Ground state of 3 logarithmic charges on the half-line x > −1 beside 2 fixed charges

3 classical unit charges move on the half-line x > −1, with the pair energy −ln|x − x′|. Each also has the energy U(x) = (1/2)x − ln|x + 1| − 5 ln|x|, from a uniform field, a charge 1 fixed at −1 and a charge 5 fixed at 0. Find the lowest energy E₀, and how many charges lie on each side of 0.

Bounds, including the cost of any other n, are rounded outwards (lower ones down, upper ones up). Gaps come from the printed bounds.

With the order fixed, and the number n of charges left of 0, every term is convex, so the energy lies above its tangent plane and a stationary point is that sector's minimum. Following Stieltjes, let y = Π(x − x_i). The force on x_i from the other mobile charges is y″/(2y′), and must equal U′ = 1/2 − 1/(x + 1) − 5/x. So (x² + x)y″ + (−x² + 11x + 10)y′ vanishes at all 3 zeros of y, and is a multiple of y. The leading power fixes the factor as −3x + λ, with λ still free.

Moving −3xy to the left leaves a tridiagonal eigenvalue problem for λ:
1 ↦ 3x
x ↦ 2x² + 11x + 10
x² ↦ x³ + 24x² + 22x
x³ ↦ 39x³ + 36x²
The leading minors of λ minus this matrix, by the three-term recursion, are
λ
λ² − 11λ − 30
λ³ − 35λ² + 190λ + 720
λ⁴ − 74λ³ + 1519λ² − 6294λ − 27000

The last has 4 real roots. Each gives a y with a different n, as isolating its zeros in interval arithmetic shows, so every sector is covered. Σx and E use the unrounded zeros.
λ | Σx | zeros | n | E, at least
−2.537 | 41.537 | 7.731, 13.171, 20.635 | 0 | −31.636520
10.349 | 28.651 | −0.847, 10.878, 18.621 | 1 | −22.4502
24.909 | 14.091 | −0.906, −0.689, 15.687 | 2 | −7.7212
41.28 | −2.28 | −0.934, −0.785, −0.561 | 3 | 12.7664
Each sector attains its E, so −31.636520 ≤ E₀ ≤ −31.636519, with n = 0. Any other n costs at least 9.1 more. For n = 0, y ≈ x³ − 41.54x² + 533.1x − 2101.

Cluster bounds, for comparison. Averaging over all subsets of m charges, E is 6/(m(m − 1)) times the mean energy of a subset in the weaker field tU, with t = (m − 1)/2. The same equation gives a subset's minimum. The last column is the gap per pair, relative to the unit coupling.
m | t | best positions | minimum | factor | lower bound | gap
2 | 1/2 | 8.556, 19.136 | −10.81132 | 3 | −32.434 | 27%